Quantum Max Cut on a graph with 8 vertices and 15 edges

On 8 qubits, hᵢⱼ = (1 − SWAPᵢⱼ)/2 projects on a singlet. Bound the top eigenvalue λ of Σ hᵢⱼ over the 15 edges 1–2, 1–4, 1–6, 2–3, 2–4, 2–6, 3–4, 3–7, 4–5, 4–8, 5–6, 5–8, 6–7, 6–8, 7–8.

Bounds are rounded outwards (lower ones down, upper ones up). Percentages come from the printed bounds, and the share of λ that the matching achieves is rounded down.

Any state's score bounds λ from below. A maximum cut, {1,2,5,7,8} | {3,4,6}, misses 1–2, 3–4, 5–8, 7–8, and scores 11/2 as a product state. Singlets on the matching 1–2, 3–7, 4–8, 5–6 leave 1/4 on the other edges, and score 4 + 11/4 = 6.75.

From above, a star of d edges has Σh ≤ (d+1)/2, so the positive parts of 2⟨h⟩ − 1 form a fractional matching. Its dual, yᵢ + yⱼ ≥ 1 with y = 1/2 on every vertex, gives λ ≤ (15 + 4)/2 = 9.5.

Squares of Hermitian operators are nonnegative, and expand by h² = h and {hᵢⱼ, hᵢₖ} = (hᵢⱼ + hᵢₖ − hⱼₖ)/2. Images are under (1 5)(2 8)(3 7)(4 6).
  (5 − 3(h₂₃ + h₃₇) − 2h₃₄)² = 25 − 13.5(h₂₃ + h₃₇) − 10h₃₄ − 3(h₂₄ + h₄₇) − 4.5h₂₇, weight 8, 2 images
  (9 − 5h₁₄ − h₃₄ − 4(h₄₅ + h₄₈))² = 81 − 42.5h₁₄ − 10.5h₃₄ − 36(h₄₅ + h₄₈) − 2.5h₁₃ − 10(h₁₅ + h₁₈) − 2(h₃₅ + h₃₈) − 8h₅₈, weight 3, 2 images
  (3 − 2(h₁₂ + h₁₄ + h₂₄))² = 9 − 6(h₁₂ + h₁₄ + h₂₄), weight 14, 2 images
  (3 − 2(h₁₂ + h₁₆ + h₂₆))² = 9 − 6(h₁₂ + h₁₆ + h₂₆), weight 18, 2 images
  (3 − 2(h₂₃ + h₂₄ + h₃₄))² = 9 − 6(h₂₃ + h₂₄ + h₃₄), weight 18, 2 images
The weighted sum is ≥ 0, with constant 2×8×25 + 2×3×81 + 2×14×9 + 2×18×9 + 2×18×9 = 1786. Dropping non-edges, each coefficient of −h should reach 216:
  1–2, 5–8: 3×8 + 14×6 + 18×6 = 216
  1–4, 5–6: 3×42.5 + 14×6 = 211.5, short by 4.5 each
  1–6, 4–5: 3×36 + 18×6 = 216
  2–3, 7–8: 8×13.5 + 18×6 = 216
  2–4, 6–8: 8×3 + 14×6 + 18×6 = 216
  2–6, 4–8: 3×36 + 18×6 = 216
  3–4, 6–7: 8×10 + 3×10.5 + 18×6 = 219.5
  3–7: 2×8×13.5 = 216
Since h ≤ 1, λ ≤ (1786 + 9)/216 < 8.3102.

Diagonalization certifies 7.68008 ≤ λ ≤ 7.68009. Measured from the lower end, the stars are 24% off and these squares 8.2%. At level k of a hierarchy, a semidefinite program finds the best sum of squares of degree-k polynomials in Paulis or swaps:
  Pauli level 1 (16 moments): λ ≤ 10.2104, 33% off
  swap level 1 (130 moments): λ ≤ 7.7798, 1.3% off
  Pauli level 2 (130 moments, 0.2 s): λ ≤ 7.7016, 0.28% off
  swap level 1 plus products of two edges (351 moments, 1 s): λ ≤ 7.68009, <0.001% off

Uncertified ⟨h⟩ at swap level 1 (in brackets, the top eigenstate), for one edge of each symmetry class: 0.51 (0.53) on 1–2, 0.73 (0.78) on 1–4, 0.43 (0.41) on 1–6, 0.73 (0.77) on 2–3, 0.22 (0.15) on 2–4, 0.50 (0.43) on 2–6, 0.45 (0.46) on 3–4, 0.65 (0.61) on 3–7. The relaxation puts 7.536 on the 21 pairs within {1,2,3,4,6,7,8}, where a total spin ≥ 1/2 allows (7 − 1)(7 + 3)/8 = 7.5. That constraint with its symmetry images gives 7.7737, closing 6% of the gap.

Total spin 4 scores 0. For each lower total spin S, the top eigenvalue, and its bound from swap level 1 with ⟨hS²⟩ = S(S+1)⟨h⟩ imposed:
  S = 3, irrep [7,1], dimension 8 − 1 = 7: x/2 ≈ 3.452, where x³ − 14x² + 60x − 76 = 0; bound 3.452
  S = 2, irrep [6,2], dimension 28 − 8 = 20: 6.062; bound 6.082
  S = 1, irrep [5,3], dimension 56 − 28 = 28: 7.305; bound 7.367
  S = 0, irrep [4,4], dimension 70 − 56 = 14: 7.680; bound 7.733
Only S = 0 has a bound reaching λ.

By the printed squares alone, the matching achieves 6.75/8.3102 ≥ 81.2% of λ.